Relaxation of a shock in a biased exclusion process with up to 2 particles a site

A particle hops from a site with a to a neighbour with b at rate u(a)v(b) times 9/10 to the right and 1/10 to the left, where u(1…2) = 4, 1 and v(0…1) = 3, 4. Detailed balance makes minus the generator similar to a symmetric H = Σhᵢ on the infinite chain. Bound Δ, the infimum of its positive spectrum over finite changes to the empty chain, the full chain and the kink that is empty on the left and full on the right.

All bounds are rounded outwards (lower ones down, upper ones up). The percentage width comes from the printed bounds, as does the percentage after “more than”, which is rounded up.

By occupations, minus the generator has these nonzero blocks on one bond:
01 10: [[6,−6], [−54,54]]/5, eigenvalues 0, 12
02 11 20: [[3,−3,0], [−144,160,−16], [0,−27,27]]/10, characteristic polynomial x(100x² − 1900x + 4017), eigenvalues 0, (95 − 4√313)/10, (95 + 4√313)/10
12 21: [[2,−2], [−18,18]]/5, eigenvalues 0, 4
The largest eigenvalue of any block is at most 83/5. The slowest blocks on two bonds are
001 010 100: [[6,−6,0], [−54,60,−6], [0,−54,54]]/5, eigenvalues 0, 42/5, 78/5
002 011 020 101 110 200: [[3,−3,0,0,0,0], [−144,172,−16,−12,0,0], [0,−27,30,0,−3,0], [0,−108,0,120,−12,0], [0,0,−144,−108,268,−16], [0,0,0,0,−27,27]]/10, eigenvalues 0, 2.30, 2.70, 9.85, 19.1, …
012 021 102 111 120 201 210: [[16,−4,−12,0,0,0,0], [−36,39,0,−3,0,0,0], [−108,0,111,−3,0,0,0], [0,−144,−144,320,−16,−16,0], [0,0,0,−27,31,0,−4], [0,0,0,−27,0,39,−12], [0,0,0,0,−36,−108,144]]/10, eigenvalues 0, 2.24, 3.25, 4.13, 12.1, …
022 112 121 202 211 220: [[3,−3,0,0,0,0], [−144,164,−4,−16,0,0], [0,−36,40,0,−4,0], [0,−27,0,30,−3,0], [0,0,−36,−144,196,−16], [0,0,0,0,−27,27]]/10, eigenvalues 0, 2.17, 2.70, 3.89, 17.0, …
122 212 221: [[2,−2,0], [−18,20,−2], [0,−18,18]]/5, eigenvalues 0, 14/5, 26/5

Upper bounds. A lone particle or hole has the band w(1 − (3/5)cos k), with w = 12 or 4, so Δ ≤ 8/5. A kink's sector has exactly one zero mode, so by min–max the second level of any truncation is at least Δ. The configurations …00122…, …001022…, …002122…, …0010022…, …0011122…, …0022122… give [[16,−12,−4,0,0,0], [−108,123,0,−12,−3,0], [−36,0,43,0,−3,−4], [0,−108,0,123,0,0], [0,−144,−144,0,336,0], [0,0,−36,0,0,43]]/10, whose lowest level is about 0.0262 and whose second is at most 3.26. A droplet, a few particles in the empty chain or holes in the full one, has no zero mode, so its first level counts. It is taken up to translation, at k = 0. Keeping more and more configurations:
sector of | configurations kept | Δ ≤ | seconds, including any abandoned larger truncations
…0022… | 5, 19, 147 | 3.01, 2.28, 1.82 | 0.6
…00122… | 6, 22, 164 | 3.26, 2.21, 1.78 | 0.6
…00200… | 3, 5, 9, 15, 31 | 2.27, 2.25, 2.25, 2.25, 2.25 | 0.05
…002100… | 8, 19, 53, 134, 526 | 2.85, 2.72, 2.71, 2.71, 2.71 | 1
…22022… | 3, 5, 9, 15, 31 | 1.99, 1.98, 1.98, 1.98, 1.98 | 0.04
…220122… | 8, 19, 53, 134, 526 | 2.43, 2.40, 2.40, 2.40, 2.40 | 0.9

Lower bounds. Let εₘ be the least nonzero level of m consecutive terms with open ends. Terms more than 1 apart commute, so their products are ≥ 0, and ‖h‖ ≤ 83/5. Squaring the block and adding its translates, as Knabe did, then gives Δ ≥ (mεₘ − 83/5)/(m − 1), which no length below makes positive. Gosset and Mozgunov's weights j(m + 1 − j) on the terms give (28/27)(ε₆ − 249/140) at m = 6. More flexibly, a semidefinite program makes Σᵢⱼhᵢhⱼ/(m − |i − j|) − γΣhᵢ/m + Y⊗1 − 1⊗Y ≥ 0 on the block, where Y acts on the excited states of m − 1 terms, within each class of strings that they connect. Over all translates Y cancels and only distant products are missing, so H² ≥ γH and Δ ≥ γ.
m | largest matrix | εₘ ≥ | particles in it | Gosset–Mozgunov | unknowns in Y | γ | seconds
2 | 7 | 2.166 | 4 | none | 5 | 1.535 | 0.03
3 | 19 | 2.053 | 6 | none | 57 | 1.59999 | 0.05
4 | 51 | 1.984 | 8 | none | – | not run | 0.01
5 | 141 | 1.920 | 10 | none | – | not run | 0.04
6 | 393 | 1.837 | 13 | 0.0605 | – | not run | 0.3

What mattered at m = 3. Each version of that inequality is limited by a worst block state (uncertified), whose products at distance 0, 1, … add up to about the best γ, in units of its energy. With Y = 0 it has 22, 51, 27% of its energy on successive terms, whereas Y forces equal shares.
version | % of its energy in the leading parts of h, by particles n on the bond | products by distance | γ
Y = 0 | n = 2: 90, n = 1: 10 | 3.986, −2.535, 0.001 | 1.45
no products beyond distance 1 | n = 3: 100 | 4.000, −2.400 | 1.59999
full | n = 3: 100 | 4.000, −2.400, ≈0 | 1.59999

So 1.59999 ≤ Δ ≤ 8/5, a width of under 0.001% of the upper bound. No kink or droplet has a positive level more than 0.00063% below the lower of the lone particle's and hole's bands.